Bounds on the lowest ²Σ⁺ and ⁴Σ⁺ levels of He₂H₂³⁺ (line, R = 2.5 bohr)

Three electrons move in the continuum around fixed nuclei: He(1), H(1), He(2) and H(2) lie on a line in that order, with spacing R, where R = 2.5. In atomic units Ĥ = h₁ + h₂ + h₃ + 1/r₁₂ + 1/r₁₃ + 1/r₂₃, with h = −∇²/2 − 2/r_He(1) − 1/r_H(1) − 2/r_He(2) − 1/r_H(2). Energies omit the nuclear repulsion, 3·2/2.5 + 1/5 + 4/5 + 2/7.5 ≈ 3.667. The point group is C∞v, of whose rotations about the z axis only multiples of 45° are used to sort the states. In each of the sectors ²Σ⁺ (totally symmetric) and ⁴Σ⁺, the levels are E₀ ≤ E₁ ≤ …, with each multiplet counted once. Enclose E₀.

Bounds are rounded outwards (lower ones and ρ down, upper ones up). Percentage gaps come from the printed numbers.

The simplest bound unites the centres. With the hydrogen-like g_A = −∇²/2 − 6/r_A, h = (1/3)g_He(1) + (1/6)g_H(1) + (1/3)g_He(2) + (1/6)g_H(2), so dropping the repulsion and filling each g's shells gives at least −40.5 for doublets (1s² 2s) and −27 for quartets (1s 2s 2p). The states of h below −0.83 are counted by the eigenvalues above 1 of its Birman–Schwinger kernel. Expanding that in 2024 Sturmians, with a bound on the rest, shows that eigenvalue number 25 is at most 0.979, so there are only 24: 10×σ + 5×π + 2×δ. Gaussian orbitals |i⟩ approximate those, and 3×π + 4×σ more allow for correlation. Bounds on their residuals prove h ≥ Σ eᵢ|i⟩⟨i| − 0.83(1 − P), where P projects on all 34. These are the main ones used below, with their radius about the centre of charge, their mean inverse distance from each kind of centre (which shows where they sit) and their e:

orbital | √⟨r²⟩ | ⟨1/r_He(1)⟩ | ⟨1/r_H(1)⟩ | ⟨1/r_He(2)⟩ | ⟨1/r_H(2)⟩ | e
1σ | 1.85 | 0.20 | 0.41 | 1.99 | 0.40 | −3.2088
2σ | 3.35 | 1.97 | 0.42 | 0.21 | 0.14 | −2.9517
3σ | 1.70 | 0.44 | 1.14 | 0.46 | 0.22 | −2.1871
4σ | 3.83 | 0.17 | 0.27 | 0.53 | 0.99 | −1.7765
1π | 2.5 | 0.25 | 0.43 | 0.52 | 0.28 | −1.5924
5σ | 2.6 | 0.43 | 0.52 | 0.55 | 0.26 | −1.4395
6σ | 3.4 | 0.33 | 0.44 | 0.34 | 0.30 | −1.2970
1δ | 3.5 | 0.23 | 0.32 | 0.31 | 0.22 | −1.0821

Without repulsion a configuration has its bare energy, the sum of its e. Bazley's projection restores part of the repulsion: by Cauchy–Schwarz, 1/r₁₂ is at least the operator that is (Q r₁₂ Q)⁻¹ on a set Q of orbital pairs and 0 elsewhere. One use of it is to split Ĥ into pairs, as half the sum of hᵢ + hⱼ + 2/rᵢⱼ. Each term is then above −5.752 (³Σ⁺) as a triplet and −5.752 (¹Σ⁺) as a singlet. That gives (3/4)(−5.752 − 5.752) ≥ −8.628 for doublets, which have on average 3/2 pairs of each kind, and (3/2)(−5.752) ≥ −8.628 for quartets, whose three pairs are all triplets. With the three projected repulsions kept together, a state with an electron outside P is only known to lie above the other two electrons' bound plus that electron's −0.83. That is a ceiling on the bounds, at −5.956 − 0.83 = −6.786 for doublets and −5.956 − 0.83 = −6.786 for quartets. With all pairs in Q, the sectors with the lowest bounds are:

sector | lowest configuration | bare | configurations | E₀ ≥
²Σ⁺ | (1σ)² 2σ | −3.2088 − 3.2088 − 2.9517 = −9.3693 | 1990 | −7.957
²Π | (1σ)² 1π | −3.2088 − 3.2088 − 1.5924 = −8.0100 | 2592 | −6.876
²Δ | (1σ)² 1δ | −3.2088 − 3.2088 − 1.0821 = −7.4997 | 1554 | ceiling
⁴Σ⁺ | 1σ 2σ 3σ | −3.2088 − 2.9517 − 2.1871 = −8.3476 | 826 | −7.380
⁴Π | 1σ 2σ 1π | −3.2088 − 2.9517 − 1.5924 = −7.7529 | 1208 | −6.878
⁴Δ | 1σ 2σ 1δ | −3.2088 − 2.9517 − 1.0821 = −7.2426 | 704 | ceiling

The next bare energies in ²Σ⁺ are 1σ (2σ)² at −9.1122, (1σ)² 3σ at −8.6047 and 1σ 2σ 3σ at −8.3476. The next bare energies in ⁴Σ⁺ are 1σ 2σ 4σ at −7.9370, 1σ 2σ 5σ at −7.6000 and 1σ 2σ 6σ at −7.4575. With Q limited to pairs of the lowest orbitals (53 s in all), the ceiling and the first two levels' bounds are:

orbitals | ²Σ⁺ ceiling | E₀ ≥ | E₁ ≥ | ⁴Σ⁺ ceiling | E₀ ≥ | E₁ ≥
2 | −6.790 | −8.147 | −8.147 | −6.790 | −8.147 | −7.736
3 | −6.788 | −8.049 | −7.805 | −6.788 | −7.735 | −7.446
4 | −6.788 | −8.041 | −7.804 | −6.788 | −7.436 | −7.397
7 | −6.787 | −8.024 | −7.800 | −6.787 | −7.405 | −7.254
11 | −6.787 | −8.018 | −7.784 | −6.787 | −7.397 | −7.181
18 | −6.787 | −8.013 | −7.780 | −6.786 | −7.394 | −7.177
24 | −6.786 | −8.007 | −7.776 | −6.786 | −7.392 | −7.171
28 | −6.786 | −7.999 | −7.756 | −6.786 | −7.385 | −7.168
34 | −6.786 | −7.957 | −7.722 | −6.786 | −7.380 | −7.164

For a normalized ψ of K symmetrized correlated Gaussians, λ = ⟨Ĥ⟩ is an upper bound and r = (Ĥ − λ)ψ is the residual. If λ < ρ ≤ E₁, then (Ĥ − E₀)(Ĥ − ρ) ≥ 0, which gives Temple's E₀ ≥ λ − ‖r‖²/(ρ − λ). Even with half its kinetic energy, h is certified to stay above −6.7. So with T the electrons' kinetic energy and any s > 0, Ĥ + c ≥ (T + s)/2 for c = 20.1 + s/2. Dividing the product by Ĥ + c discounts the residual's short wavelengths, and gives the weighted bound E₀ ≥ λ − μ(ρ + c)/(ρ − λ) for a certified μ ≥ 2⟨r|(T + s)⁻¹|r⟩. Both norms are rounded up far enough to cover the rounding of λ.

²Σ⁺ has ρ = −7.722, s = 5 and c = 22.6:

K | λ | ‖r‖² | μ | Temple's bound | weighted bound | seconds
4 | −7.725 | 9.84 | 0.194 | −3287.8 | −969.836 | 0.4
8 | −7.806 | 7.08 | 0.0708 | −92.1 | −20.347 | 0.8
16 | −7.843 | 4.57 | 0.0300 | −45.7 | −11.532 | 1.9
32 | −7.857 | 2.96 | 0.0125 | −29.8 | −9.235 | 4.5
64 | −7.863 | 1.74 | 0.00348 | −20.3 | −8.231 | 15
128 | −7.8644 | 0.941 | 0.000900 | −14.48 | −7.9585 | 52
256 | −7.8648 | 0.463 | 0.000182 | −11.11 | −7.8838 | 200

In the last row ρ − λ = 0.1428, so the weighted bound subtracts 0.000182·14.878/0.1428 ≤ 0.0190.

⁴Σ⁺ has ρ = −7.164, s = 5 and c = 22.6:

K | λ | ‖r‖² | μ | Temple's bound | weighted bound | seconds
4 | −7.199 | 9.55 | 0.233 | −280.1 | −109.959 | 0.3
8 | −7.301 | 6.06 | 0.0690 | −51.6 | −15.076 | 0.7
16 | −7.333 | 4.51 | 0.0312 | −34.1 | −10.183 | 1.5
32 | −7.350 | 2.50 | 0.0125 | −20.8 | −8.388 | 3.8
64 | −7.356 | 1.74 | 0.00434 | −16.42 | −7.705 | 15
128 | −7.3584 | 0.964 | 0.00112 | −12.32 | −7.4474 | 50
256 | −7.3588 | 0.472 | 0.000223 | −9.79 | −7.3765 | 200

In the last row ρ − λ = 0.1948, so the weighted bound subtracts 0.000223·15.436/0.1948 ≤ 0.0177.

Here are the lower bounds together. In brackets is each one's gap to the best upper bound, relative to the ionization energy (the ion's ground energy, from a separate trial function, less this level's upper bound: −5.945 + 7.864 = 1.919 for ²Σ⁺) and the mean electron repulsion (0.959 for ⁴Σ⁺).

method | ²Σ⁺ | ⁴Σ⁺
united centres | −40.5 (1701%) | −27 (2048%)
bare | −9.3693 (78%) | −8.3476 (103%)
pairs | −8.628 (40%) | −8.628 (132%)
Bazley, 34 orbitals | −7.957 (4.8%) | −7.380 (2.2%)
Temple | −11.11 (169%) | −9.79 (254%)
weighted | −7.8838 (0.99%) | −7.3765 (1.8%)
E₀ ∈ | [−7.8838, −7.8648] | [−7.3765, −7.3588]

⁴Σ⁺ − ²Σ⁺ is in [0.4883, 0.5250], and the first row whose bound on ⁴Σ⁺ proves that order is "Bazley, 34 orbitals". Adding at least 3.666 for the centres puts ²Σ⁺ above −4.218, at least 0.629 above separated ground-state He + He⁺ + H⁺ + H⁺ (at most −(2 − 5/16)² − 2 ≤ −4.847, by a screened 1s² trial function). Adding at least 3.666 for the centres puts ⁴Σ⁺ above −3.711, at least 0.789 above separated ground-state He⁺ + He⁺ + H + H⁺ (−2 − 2 − 1/2 = −4.5). The lowest doublet is ²Σ⁺, as the same methods give ²Π ≥ −6.876 and at least −6.786 in every other sector. The lowest quartet is ⁴Σ⁺, as the same methods give ⁴Π ≥ −6.878 and at least −6.786 in every other sector. The last trial functions have these means, which are not bounds (Σ runs over the electrons or their pairs, and equivalent centres are averaged):

state | kinetic energy | r₁₂ | Σ1/rᵢⱼ | Σ1/r_He(1) | Σ1/r_H(1) | Σ1/r_He(2) | Σ1/r_H(2)
²Σ⁺ | 4.833 | 3.83 | 1.330 | 2.400 | 1.271 | 3.509 | 0.938
⁴Σ⁺ | 4.761 | 3.69 | 0.959 | 2.589 | 1.907 | 2.608 | 0.778